Branching on symmetry in a 2-RDM bound: 8 electrons in 6 orbitals of the molecule [O]=[GeH][F]

The molecule FGeHO (SMILES [O]=[GeH][F]). Bond lengths in Å: O–Ge 1.57; Ge–H 1.51. We keep 8 electrons in 6 atom-centred combinations of RHF/def2-SVP orbitals, and freeze the other 42. They are 1 = sp(O), 2 = sp(Ge→H), 3 = s(H), 4 = p(F), 5 = p(O), 6 = p(Ge).

H = Σ h_pq E_pq + ½ Σ (pq|rs)(E_pq E_rs − δ_qr E_ps), where E_pq = a_p†a_q + b_p†b_q, and a and b annihilate up and down electrons. Our bounds are for this finite model, defined by these rounded integrals, with h_pq = h_qp, (pq|rs) = (qp|rs) = (rs|pq) and all others zero. All energies are in millihartree.
h11 = −3555, h22 = −2389, h33 = −2169, h44 = −2691, h55 = −3217, h66 = −2186, h12 = 68, h13 = −35, h23 = −258, h45 = −11, h46 = −51, h56 = −56
(11|11) = 876, (11|22) = 234, (11|33) = 177, (11|44) = 171, (11|55) = 718, (11|66) = 249, (22|22) = 500, (22|33) = 400, (22|44) = 273, (22|55) = 262, (22|66) = 372, (33|33) = 771, (33|44) = 213, (33|55) = 193, (33|66) = 275, (44|44) = 886, (44|55) = 185, (44|66) = 259, (55|55) = 774, (55|66) = 283, (66|66) = 374
(12|12) = 3, (13|13) = 2, (15|15) = 105, (16|16) = 2, (23|23) = 13, (24|24) = 2, (25|25) = 3, (26|26) = 58, (34|34) = 1, (35|35) = 1, (36|36) = 2, (46|46) = 3, (56|56) = 6
(11|12) = 5, (11|13) = −8, (11|23) = −15, (11|45) = 6, (11|46) = −4, (11|56) = −18, (22|12) = 3, (22|23) = 23, (22|45) = −1, (22|46) = −2, (22|56) = −6, (33|12) = 7, (33|13) = −8, (33|23) = 13, (33|45) = −1, (33|46) = −2, (33|56) = −7, (44|12) = 4, (44|13) = −2, (44|23) = −11, (44|45) = 10, (44|46) = −9, (44|56) = −6, (55|12) = −6, (55|13) = −1, (55|23) = −16, (55|45) = 6, (55|46) = −5, (55|56) = −10, (66|12) = −2, (66|23) = 3, (66|45) = −2, (66|56) = 3
(12|13) = −2, (12|23) = 1, (12|46) = 1, (12|56) = −1, (13|23) = 1, (13|56) = 1, (14|15) = 2, (15|16) = −10, (15|25) = −9, (15|26) = 4, (15|35) = 5, (15|36) = 1, (16|25) = 1, (16|26) = −4, (16|35) = −1, (23|56) = −1, (24|26) = −1, (24|34) = −1, (25|26) = −7, (25|35) = −2, (25|36) = −1, (26|35) = 1, (26|36) = 1, (45|46) = −1, (45|56) = −1, (46|56) = −1

We want a narrow window on the energy E of the lowest singlet. Does symmetry help more than further positivity conditions? The variational 2-RDM (two-electron reduced density matrix) lower bound, or bootstrap, is a semidefinite program. Its unknowns are the one- and two-body moments (expectation values), and it minimizes ⟨H⟩ under conditions that the true state meets. The moments that it finds, the minimizer, need not be those of any state. They can be taken real, and averaged over spin rotations and the changes of orbitals' signs that leave H unchanged. We start with the sum rules ⟨N⟩ = 8, ⟨E_pq N⟩ = 8⟨E_pq⟩ and ⟨S²⟩ = 0, and with ⟨O†O⟩ ≥ 0 for every O that removes two electrons (the P condition), adds two (Q) or moves one (G). Our plan from the start is to branch on a symmetry. In the first step we compare that with some cheap conditions, and then we set a target for the gap. At each later step we try further conditions, going on to larger ones, up to a limit, if none gains much. We shortlist them by their results, and from that list keep the cheapest that meets the target, or else the cheapest that gains at least half as much as the best.

For orbital 1, say, α1 = a1†a1, β1 = b1†b1, α1′ = 1 − α1, S1 is its spin, and s1 projects on single occupation. A configuration lists the number of electrons in each orbital. The upper bound comes from a trial state, here the lowest singlet eigenvector, at −14482.679. Its main configurations, with their weights rounded down, are 211220 31.1%, 211211 22.9%, 202220 11.9%, 220220 9.9%, 202211 8.7%, 220211 6.9%. Numbers are computed in floating point unless they are called proved. Proved bounds are rounded outwards. Unproved energies and gains can be off by 1 in their last digit, as we round them so that they add up. Working uses the printed numbers, an expectation value given without working uses the unrounded moments, and a 0 may be a small number rounded.

Step 1. P, Q and G give −14483.886, which leaves a gap of 1.207. We show a few of the moments, rounded, in units of 10⁻⁴. We mostly pick ones that differ a lot from the trial state's, or that a test below depends on.
moment | meaning | trial state | minimizer
s3 | s(H) singly occupied | 5892 | 5926
S2·S5 | spin correlation of sp(Ge→H) and p(O) | −101 | −174
S2·S6 | spin correlation of sp(Ge→H) and p(Ge) | 103 | 173
S3·S5 | spin correlation of s(H) and p(O) | 95 | 165
E62² | a pair from sp(Ge→H) to p(Ge) | −134 | −182
E52E62 | electrons from sp(Ge→H) to p(O) and from sp(Ge→H) to p(Ge) | 67 | 134
E62E63 | electrons from sp(Ge→H) to p(Ge) and from s(H) to p(Ge) | −140 | −218
Against the trial state, the minimizer changes the terms of H that move no electrons by −1.58. Among the others, it saves most on moving a pair from sp(Ge→H) to p(Ge) (−0.28), then two electrons from sp(Ge→H) to p(O) and p(Ge) (−0.09).

To find the numbered tests, we scan thousands of simple inequalities at the minimizer, and pick a few that it breaks, favouring short ones with a large estimated gain.

Erdahl's T1 condition is ⟨O†O + OO†⟩ ≥ 0 for any sum O of products of three annihilators. The three-body terms cancel.
(1) This tests the amplitude for moving an electron from sp(O) to sp(Ge→H) with the T1 operators u = a2a3b3, v = a1a3b3 and w = a3a6b6, writing (u,v) for ⟨u†v + vu†⟩.
(u,u) = ⟨α2α3β3 + α2′α3′β3′⟩ = ⟨1 − α2 − α3 − β3 + α2α3 + α2β3 + α3β3⟩ = 59
(v,v) = ⟨α1α3β3 + α1′α3′β3′⟩ = ⟨α1′ − α1′α3 − α1′β3 + α3β3⟩ = 2232
(w,w) = ⟨α3α6β6 + α3′α6′β6′⟩ = ⟨1 − α3 − α6 − β6 + α3α6 + α3β6 + α6β6⟩ = 2682
(u,v) = ⟨−a2†a1 + a2†a1α3 + a2†a1β3⟩ = −358
(u,w) = ⟨−a6†b6†b3a2⟩ = 109
(v,w) = ⟨−a6†b6†b3a1⟩ = −18
For O = 19u + 3v − w, (O,O) = 361(59) + 9(2232) + 2682 + 114(−358) − 38(109) − 6(−18) = −777, which is impossible. The trial state gives 2139.

T2 is like T1, but for products of a creator followed by two annihilators. Braces limit O to some orbitals. Three sets in braces give the orbitals for each of O's three factors. Doublet or quartet limits O to that spin.
A condition's cost is its number of Lagrange multipliers: one for an equation or inequality, and r(r + 1)/2 for each spin block with r rows, which makes 2034 for P, Q and G. Its least eigenvalue is that of its matrix at the current minimizer, in the moments' units, with a row for each distinct product of operators. Its gain is the rise in the bound when we add it and solve again.
To search for good orbitals for a type of condition, we estimate the gains of many choices, solve with up to three of the most promising, and list the best. Other candidates may just take the orbitals of a numbered test. In all we solve with 8 conditions, and list 6.
condition | cost | least eigenvalue | gain
doublet T2 on {2,3}†{6}{2,3} | 36 | −11 | 0.151
T1 on {3}{3,6}{1,2,6} | 39 | −8.4 | 0.109
quartet T2 on {2,3,5} | 45 | −4.5 | 0.146
T2 on {2,3}†{2,3}{2,3,6} | 157 | −11 | 0.181
T1 on {2,3,5,6} | 220 | −14 | 0.416
T1 on {1,2,3,6} | 220 | −9.3 | 0.305

Now consider symmetry. Every term of H changes the number of electrons in {1,2,3} by an even amount, so an eigenstate can be taken to have a definite parity there, which is that of the number of singly occupied orbitals.
{1,2,3} is even in the trial state, which requires four inequalities. The minimizer does worst on s1 + s2 − s3 ≥ 0, with ⟨s1 + s2 − s3⟩ = 255 + 5907 − 5926 = 236, which passes this test.

We can ask that a few orbitals have a positive reduced density matrix, with only the electron numbers and spins that the other orbitals can complete. Its higher moments are new unknowns, shared with any other condition on those orbitals.
We can add the density matrix of such a set with both parities, or branch: solve once with only its even states and once with only its odd ones, and take the lower of the two bounds.
orbitals | both parities | even | odd | gain
{1,2,3} | −14483.671 | −14483.595 | −14019.196 | 0.291
As planned, we branch on {1,2,3}, which gains less than the best of the conditions above, even though we put a low cap on their cost. The density matrix with both parities already gives 0.215 of that gain. Adding all of T1 instead would gain 1.008 at a cost of 2695. The odd branch is already above the trial state, so only the even one needs more work, and its gap is 0.916. We set a target of 0.1. From now on, a density matrix keeps only the states that can occur in that branch.

Step 2. The unit is now 10⁻⁵.
moment | meaning | trial state | minimizer
S2·S3 | spin correlation of sp(Ge→H) and s(H) | −43117 | −43367
S2·S5 | spin correlation of sp(Ge→H) and p(O) | −1009 | −1569
S3·S5 | spin correlation of s(H) and p(O) | 947 | 1517
S5·S6 | spin correlation of p(O) and p(Ge) | −29382 | −29696
E62² | a pair from sp(Ge→H) to p(Ge) | −1335 | −1619

The negative eigenvalues of the whole T1 matrix, over spin orbitals, add up to −1924 in those units, with most weight on products of the orbitals 236 (17%), 256 (13%), 356 (11%) and 235 (10%). Those of T2 add up to −14499, led by 6†56 (5%), 5†23 (5%), 2†23 (4%) and 5†56 (4%).

(2) This tests the spins and occupations of sp(O), sp(Ge→H) and s(H) with the T2 operators u = b2†a2a3, v = b1†a1a3 and w = b6†a3a6.
(u,u) = ⟨α2β2′α3 + α2′β2α3′⟩ = ⟨β2 − α2β2 + α2α3 − β2α3⟩ = 48683 − 19173 + 1269 − 30180 = 599
(v,v) = ⟨α1β1′α3 + α1′β1α3′⟩ = ⟨α1′ − α1′β1′ − α1′α3 + β1′α3⟩ = 1282 − 20 − 1273 + 608 = 597
(w,w) = ⟨α3α6β6′ + α3′α6′β6⟩ = ⟨β6 + α3α6 − α3β6 − α6β6⟩ = 23898 + 11981 − 13023 − 2282 = 20574
(u,v) = ⟨−a1†b2†b1a2⟩ = −592
(u,w) = ⟨a2†b6†b2a6⟩ = −1060
(v,w) = ⟨a1†b6†b1a6⟩ = 7
For O = 20u + 19v + w, (O,O) = 400(599) + 361(597) + 20574 + 760(−592) + 40(−1060) + 38(7) = −16363, which is impossible. The trial state gives 10073. Mixing in 16363/26436 ≈ 62% of the trial state would repair it, so alone it can close at most that much of the gap.

(3) X = β4′ + α5 + α6 − α4′ − β6 takes integer values, so X(X − 1) ≥ 0.
⟨½X(X − 1)⟩ = ⟨α4′ + β6 − α4′β4′ − α4′α5 + β4′α5 − α4′α6 + β4′α6 + α4′β6 − β4′β6 + α5α6 − α5β6 − α6β6⟩ = 2446 + 23898 − 8 − 2443 + 1834 − 2445 + 614 + 614 − 2445 + 2481 − 22278 − 2282 = −14, which is impossible. The trial state gives 42. So alone it can close at most 14/56 ≈ 25% of the gap.

A density matrix has a row for each allowed state. Higher moments are chosen to make the least eigenvalue as large as possible, even where kept conditions share them.
We solve with 13 conditions, and list 8.
condition | cost | least eigenvalue | gain
(3) alone | 1 | – | 0.014
(2) alone | 1 | – | 0.106
T2 on {1,2} | 39 | 34 | 0.000
density matrix of {4,5,6} | 49 | −13 | 0.083
density matrix of {2,3,6} | 80 | −29 | 0.759
T1 on {2,5}{2,3,6}{3,5,6} | 181 | −134 | 0.271
T2 on {1,2,6}†{3}{1,2,6} | 216 | −36 | 0.160
T1 on {2,3,5,6} | 220 | −134 | 0.306
We keep the density matrix of {2,3,6}, and the gap falls to 0.157.

Step 3.
moment | meaning | trial state | minimizer
S2·S4 | spin correlation of sp(Ge→H) and p(F) | −77 | −115
S2·S6 | spin correlation of sp(Ge→H) and p(Ge) | 1027 | 1090
S3·S6 | spin correlation of s(H) and p(Ge) | −1075 | −1134
E21 | an electron from sp(O) to sp(Ge→H) | −15734 | −15770
E65 | an electron from p(O) to p(Ge) | 76427 | 76456

The negative eigenvalues of T1 add up to −291, led by 556 (14%), 566 (13%), 356 (10%) and 236 (8%). Those of T2 add up to −2426, led by 5†23 (5%), 3†56 (5%), 2†56 (4%) and 5†56 (4%).

We solve with 7 conditions, and list 4.
condition | cost | least eigenvalue | gain
T2 on {1,2} | 39 | 33 | 0.000
density matrices of {1,2,4} and {4,5,6} | 129 | −11 | 0.041
T1 on {2,3,5,6} | 220 | −3.1 | 0.000
density matrix of {2,3,5,6} | 364 | −4.0 | 0.105
The last addition has cut the gain of T1 on {2,3,5,6} from 0.306 to 0.000. We keep the density matrix of {2,3,5,6}, and the gap falls to 0.052.

T2′ extends T2 by letting each of its two squares add its own single annihilators, on any of the same orbitals, to O.
That meets the target. Without branching, the same additions and the density matrix of {1,2,3} with both parities would leave 0.071. For comparison, the even branch would leave 0.148 with all of T1 at a cost of 2695, or 0.003 with all of T2′ at a cost of 30201.

For the conditions that we kept, the Lagrange multipliers write H as a constant plus terms with nonnegative expectation values (a sum-of-squares certificate, too long to print). Rounding them and the trial state, checking in exact arithmetic and rounding the result outwards proves that the odd branch is at least −14019.196, and that −14482.732 ≤ E ≤ −14482.679.
Evaluating the certificate in the trial state shows where the remaining gap is, rounded so as to add up: 0.001 in P, 0.021 in Q, 0.021 in G, 0.004 in the density matrix of {1,2,3}, 0.001 in the density matrix of {2,3,6} and 0.004 in the density matrix of {2,3,5,6}.